Lower bounds from smaller clusters, for a biexciton with hole masses 3 and 1 and electron masses 5 and 1 in a plane

Four point charges move in a continuous plane, with H = Σ pᵢ²/2mᵢ + Σᵢ<ⱼ qᵢqⱼ/rᵢⱼ and ħ = 1. Particles 1 to 4 have charges −1, +1, +1, −1 and masses 5, 3, 1, 1. E is the bottom of the spectrum, at zero total momentum. Labels such as 12 name groups of particles. Bound E by splitting H.

Bounds are rounded outwards (lower ones down, upper ones up). Gaps, and percentages of them, come from the printed numbers.

If H is split into pieces, E is at least the sum of their ground energies. An attraction −g/r with kinetic energy νk²/2, where the momentum k is conjugate to the separation, has the ground energy −2g²/ν. An isolated pair has ν = 1/mᵢ + 1/mⱼ:
attracting pairs | g | ν | energy alone
12 | 1 | 8/15 | −3.75
13 | 1 | 1.2 | −5/3
24 | 1 | 4/3 | −1.5
34 | 1 | 2 | −1

Drop the repulsions (14, 23) and divide each particle's kinetic energy equally among its attractions. Rounded down, the pairs get ν₁₂ = 4/15; ν₁₃ = 0.6; ν₂₄ = 2/3; ν₃₄ = 1, so E ≥ −2[1/(4/15) + 1/0.6 + 1/(2/3) + 1/1] ≥ −15.834. Better, particle 1 gives all to 12; 2 gives all to 12; 3 gives 0.67 to 13 and 0.33 to 34; 4 gives 0.67 to 24 and 0.33 to 34. Then ν₁₂ = 8/15; ν₁₃ = ν₂₄ = 0.67; ν₃₄ = 0.66, and E ≥ −2[1/(8/15) + 2 × 1/0.67 + 1/0.66] ≥ −12.751.

At zero total momentum p₁ can be eliminated, and any combination Σcₙpₙ with cⱼ − cᵢ = 1 (and c₁ = 0) is conjugate to the separation of i and j. A semidefinite program picks
k₁₂ = p₂ + 0.31p₃ + 0.52p₄, ν₁₂ = 0.501
k₁₃ = 0.1p₂ + p₃ + 0.29p₄, ν₁₃ = 0.883
k₂₄ = −0.14p₂ + 0.17p₃ + 0.86p₄, ν₂₄ = 0.921
k₃₄ = 0.04p₂ − 0.47p₃ + 0.53p₄, ν₃₄ = 1.091
To three decimals, Σνk² is 0.53p₂² + 1.199p₃² + 1.197p₄² + 0.402p₂·p₃ + 0.397p₂·p₄ + 0.399p₃·p₄, and twice the kinetic energy is 0.533p₂² + 1.2p₃² + 1.2p₄² + 0.4p₂·p₃ + 0.4p₂·p₄ + 0.4p₃·p₄. Unrounded, the latter minus the former is positive semidefinite. So E ≥ −2[1/0.501 + 1/0.883 + 1/0.921 + 1/1.091] ≥ −10.262.

A triple can also keep part of a repulsion. Each takes a positive part of the kinetic form, which fixes its three ν (rounded here, with their shares of the isolated values; the rest of each is spent in triples that lack that pair). Its energy is at least inf (hφ)/φ for its Hamiltonian h and any φ > 0 (Barta). Here log φ is a polynomial of 255 terms in compactified distances, and Bernstein expansions verify the infimum. With optimized shares:
123: potential −0.52/r₁₂ − 0.85/r₁₃ + 0.84/r₂₃, with ν₁₂ = 0.2737 (51%), ν₁₃ = 0.7092 (59%), ν₂₃ = 0.4368 (33%). Its pair 13 alone would have −2.038, and the triple is above −2.0781.
124: potential −0.48/r₁₂ − 0.85/r₂₄ + 0.82/r₁₄, with ν₁₂ = 0.2576 (48%), ν₂₄ = 0.7694 (58%), ν₁₄ = 0.3410 (28%). Its pair 24 alone would have −1.878, and the triple is above −1.9207.
134: potential −0.15/r₁₃ − 0.54/r₃₄ + 0.18/r₁₄, with ν₁₃ = 0.3127 (26%), ν₃₄ = 0.9400 (47%), ν₁₄ = 0.1879 (16%). Its pair 34 alone would have −0.6204, and the triple is above −0.6342.
234: potential −0.15/r₂₄ − 0.46/r₃₄ + 0.16/r₂₃, with ν₂₄ = 0.3221 (24%), ν₃₄ = 0.8076 (40%), ν₂₃ = 0.1354 (10%). Its pair 34 alone would have −0.5240, and the triple is above −0.5580.
So E ≥ −2.0781 − 1.9207 − 0.6342 − 0.5580 ≥ −5.191.

From above, 200 correlated Gaussians give E ≤ −4.773, in ball arithmetic. Relative to that energy:
pieces | E ≥ | gap | seconds
pairs, equal shares | −15.834 | 232% | –
pairs, tuned shares | −12.751 | 167% | –
pairs, mixed momenta | −10.262 | 115% | 0.02
triples | −5.191 | 8.8% | 210
Thus −5.191 ≤ E ≤ −4.773, from the row for triples. Triples close 92% of the gap that pairs leave.

The rest is uncertified. The triples' own trial energies add up to −5.105, so up to about 21% of their gap comes from bounding them, and the rest from the splitting. With the repulsions dropped, the best triples would give about −9.89. In the Gaussian state the repulsion is 0.823 (14) and 0.835 (23), or 30% of the pairs' gap of 5.489. Each triple's mean in that state exceeds its bound. The last column is the loss, relative to |E|, of the best splitting without that triple and its copies.
triple | mean | excess, over all copies | loss without it
123 | −1.9315 | 0.1466 | 21%
124 | −1.7717 | 0.1490 | 20%
134 | −0.5751 | 0.0591 | 2.6%
234 | −0.4954 | 0.0626 | 3.1%

The relaxations' optimal ⟨1/r⟩, beside the Gaussian state's:
pairs | coupling | pairs' optimum | triples' optimum | Gaussians
12 | −1 | 7.98 | 6.5 | 7.32
13 | −1 | 4.53 | 2.0 | 0.965
14 | +1 | dropped | 1.2 | 0.823
23 | +1 | dropped | 1.2 | 0.835
24 | −1 | 4.34 | 1.9 | 0.929
34 | −1 | 3.67 | 2.2 | 1.99